28 strictly correlated electrons in a dome-shaped cloud

In continuous three-dimensional space, 28 electrons have a density ρ ∝ (1 − r²/4) for r < 2. Pairs at distance d repel with w = 1/d. V is the least mean repulsion of any plan, a joint distribution of the 28 positions with density ρ.

Bounds on V are rounded outwards (lower ones down, upper ones up), and percentages come from the printed numbers unless stated otherwise. Each ⟨1/r⟩_k is rounded up.

A simple plan puts electron k in the k-th concentric shell of unit charge, in a random direction. By Newton's theorem it sees the inner ones as central charges, so V ≤ Σ(k − 1)⟨1/r⟩_k ≤ 1·1.79 + 2·1.49 + 3·1.32 + 4·1.21 + 5·1.12 + 6·1.06 + 7·0.998 + 8·0.951 + 9·0.911 + 10·0.876 + 11·0.844 + 12·0.816 + 13·0.790 + 14·0.766 + 15·0.744 + 16·0.724 + 17·0.704 + 18·0.686 + 19·0.668 + 20·0.651 + 21·0.635 + 22·0.619 + 23·0.603 + 24·0.586 + 25·0.569 + 26·0.551 + 27·0.526 ≤ 268.

Upper bounds. The mean number N(r) within r is 1, 2, … at r = 0.491, 0.624, 0.719, 0.796, 0.863, 0.923, 0.977, 1.03, 1.08, 1.12, 1.16, 1.21, 1.25, 1.29, 1.33, 1.36, 1.40, 1.44, 1.48, 1.52, 1.56, 1.60, 1.64, 1.68, 1.73, 1.79, 1.85. Cut ρ into 2800 thin shells of equal weight, deal them into 100 equally likely configurations, optimize each one's angles and rotate it at random. Placing electrons at N(r) = t, 1 + t, 2 + t, … for 0 < t < 1 gives V ≤ 240.030, the zigzag t, 2 − t, 2 + t, 4 − t, 4 + t, … gives 239.970, and annealing the deal gives 239.886 (25 s).

Lower bounds. Suppose w ≥ g = u(r) + u(r′) + Σ_{l≤L} K_l(r, r′) P_l(cos θ) at all radii and mutual angles θ, where each kernel K_l is positive semidefinite. Summed over all pairs and self-pairs, its term is a sum of squared multipole moments, which average at least those of ρ (zero for l > 0). So V ≥ 27∫ρu + ½∬ρρK₀ − ½Σ∫ρK_l(r, r). A semidefinite program finds g in 22 radial splines, and interval arithmetic checks it everywhere, lowering it slightly where needed. Gaps to the best plan are relative to its repulsion:
L | unknowns | V ≥ | gap | time | g at r = r′ = 1.3
0 | 253 | 159.954 | 33% | 6 s | 0.385
1 | 506 | 214.765 | 10% | 8 s | 0.544 + 0.260 cos θ
2 | 759 | 228.386 | 4.8% | 9 s | 0.595 + 0.335 cos θ + 0.124 P₂
3 | 1012 | 235.747 | 1.7% | 9 s | 0.632 + 0.403 cos θ + 0.207 P₂ + 0.088 P₃
4 | 1265 | 238.277 | 0.67% | 12 s | 0.652 + 0.446 cos θ + 0.269 P₂ + 0.140 P₃ + 0.049 P₄
6 | 1771 | 239.692 | 0.081% | 18 s | 0.673 + 0.491 cos θ + 0.332 P₂ + 0.204 P₃ + 0.109 P₄ + 0.047 P₅ + 0.013 P₆
8 | 2277 | 239.712 | 0.073% | 29 s | 0.676 + 0.497 cos θ + 0.341 P₂ + 0.213 P₃ + 0.118 P₄ + 0.055 P₅ + 0.019 P₆ + 0.003 P₇
Terms of g under 0.0005 in size are left out.

So 239.712 ≤ V ≤ 239.886. What follows is uncertified. In the best plan, multipole fluctuations account for 4% of the unrounded gap (l = 2), 3% (l = 3), 4% (l = 4), 5% (l = 5), 3% (l = 6) and 4% (l = 7). The rest is any other l, w − g on the plan's pairs, and discretization.

The bound's derivative approximates the Kantorovich potential v = δV/δρ; a trap −v would balance the repulsion. The last three columns are averages over the best plan, for an electron at r and for the count within r:
r | N(r) | ρ | v − v(1.9) | r² × outward force | distance to nearest neighbour | count's variance
0.28 | 0.19 | 2.0 | 9.87 | 0.17 | 0.83 | 0.2
0.41 | 0.59 | 2.0 | 9.51 | 0.55 | 0.83 | 0.2
0.77 | 3.64 | 1.8 | 7.84 | 3.44 | 0.87 | 1.1
0.95 | 6.49 | 1.6 | 6.72 | 6.12 | 0.89 | 0.4
1.1 | 9.53 | 1.5 | 5.66 | 8.88 | 0.85 | 2.3
1.2 | 11.85 | 1.3 | 4.92 | 10.77 | 0.96 | 1.7
1.3 | 14.35 | 1.2 | 4.17 | 12.73 | 0.90 | 0.5
1.5 | 19.56 | 0.91 | 2.68 | 16.45 | 0.98 | 1.7
1.6 | 22.08 | 0.75 | 1.96 | 17.91 | 1.0 | 2.3
1.7 | 24.35 | 0.58 | 1.28 | 19.18 | 1.1 | 1.1
1.9 | 27.52 | 0.20 | 0 | 21.35 | 1.1 | 0.6

How closely the rounded series for g follow w at r = r′ = 1.3 (rounded and not yet lowered, they can slightly exceed it):
θ | w | L = 1 | L = 2 | L = 4 | L = 8
15° | 2.947 | 0.795 | 1.030 | 1.471 | 1.753
30° | 1.486 | 0.769 | 0.963 | 1.253 | 1.371
45° | 1.005 | 0.728 | 0.863 | 0.990 | 1.004
60° | 0.769 | 0.674 | 0.747 | 0.766 | 0.766
75° | 0.632 | 0.611 | 0.632 | 0.619 | 0.631
90° | 0.544 | 0.544 | 0.533 | 0.536 | 0.544
105° | 0.485 | 0.477 | 0.459 | 0.484 | 0.484
120° | 0.444 | 0.414 | 0.412 | 0.442 | 0.444
150° | 0.398 | 0.319 | 0.382 | 0.390 | 0.399
180° | 0.385 | 0.284 | 0.384 | 0.384 | 0.386

Each program's dual is a relaxed pair distribution. In any plan 28 + 2⟨Σ_{i<j} P_l(cos θ)⟩ is a mean square, but these distributions need to keep it nonnegative only for l ≤ L:
l | L = 1 | L = 2 | L = 4 | L = 8 | plan
1 | 0.2 | 0.03 | 0.1 | 0.1 | 0.1
2 | −345 | 1.2 | 0.2 | 0.3 | 0.4
3 | 68 | −361 | 1.9 | 0.5 | 0.9
4 | 302 | 271 | 7 | 7 | 9
5 | −21 | 25 | −189 | 9 | 4
6 | −192 | 263 | 200 | 2.3 | 4